Ground state of 4 logarithmic charges on the half-line x > −3 beside 2 fixed charges

4 classical unit charges move on the half-line x > −3, with the pair energy −ln|x − x′|. Each also has the energy U(x) = x − 5 ln|x + 3| − 2 ln|x|, from a uniform field, a charge 5 fixed at −3 and a charge 2 fixed at 0. Find the lowest energy E₀, and how many charges lie on each side of 0.

Bounds, including the cost of any other n, are rounded outwards (lower ones down, upper ones up). Gaps come from the printed bounds.

With the order fixed, and the number n of charges left of 0, every term is convex, so the energy lies above its tangent plane and a stationary point is that sector's minimum. Following Stieltjes, let y = Π(x − x_i). The force on x_i from the other mobile charges is y″/(2y′), and must equal U′ = 1 − 5/(x + 3) − 2/x. So (x² + 3x)y″ + (−2x² + 8x + 12)y′ vanishes at all 4 zeros of y, and is a multiple of y. The leading power fixes the factor as −8x + λ, with λ still free.

Moving −8xy to the left leaves a tridiagonal eigenvalue problem for λ:
1 ↦ 8x
x ↦ 6x² + 8x + 12
x² ↦ 4x³ + 18x² + 30x
x³ ↦ 2x⁴ + 30x³ + 54x²
x⁴ ↦ 44x⁴ + 84x³
The leading minors of λ minus this matrix, by the three-term recursion, are
λ
λ² − 8λ − 96
λ³ − 26λ² − 132λ + 1728
λ⁴ − 56λ³ + 432λ² + 7416λ − 31104
λ⁵ − 100λ⁴ + 2728λ³ − 7224λ² − 335232λ + 1078272

The last has 5 real roots. Each gives a y with a different n, as isolating its zeros in interval arithmetic shows, so every sector is covered. Σx and E use the unrounded zeros.
λ | Σx | zeros | n | E, at least
−9.887 | 26.943 | 2.476, 4.824, 7.788, 11.855 | 0 | −40.441652
3.235 | 20.383 | −1.299, 3.787, 6.881, 11.013 | 1 | −39.1089
17.979 | 13.01 | −1.648, −0.854, 5.598, 9.914 | 2 | −34.4822
34.821 | 4.589 | −1.88, −1.224, −0.598, 8.291 | 3 | −26.3355
53.852 | −4.926 | −2.053, −1.492, −0.94, −0.441 | 4 | −14.2639
Each sector attains its E, so −40.441652 ≤ E₀ ≤ −40.441651, with n = 0. Any other n costs at least 1.3 more. For n = 0, y ≈ x⁴ − 26.94x³ + 247.7x² − 908.7x + 1103.

Cluster bounds, for comparison. Averaging over all subsets of m charges, E is 12/(m(m − 1)) times the mean energy of a subset in the weaker field tU, with t = (m − 1)/3. The same equation gives a subset's minimum. The last column is the gap per pair, relative to the unit coupling.
m | t | best positions | minimum | factor | lower bound | gap
2 | 1/3 | 3.214, 10.239 | −7.14424 | 6 | −42.866 | 40%
3 | 2/3 | 2.726, 6.206, 11.267 | −20.62385 | 2 | −41.248 | 13%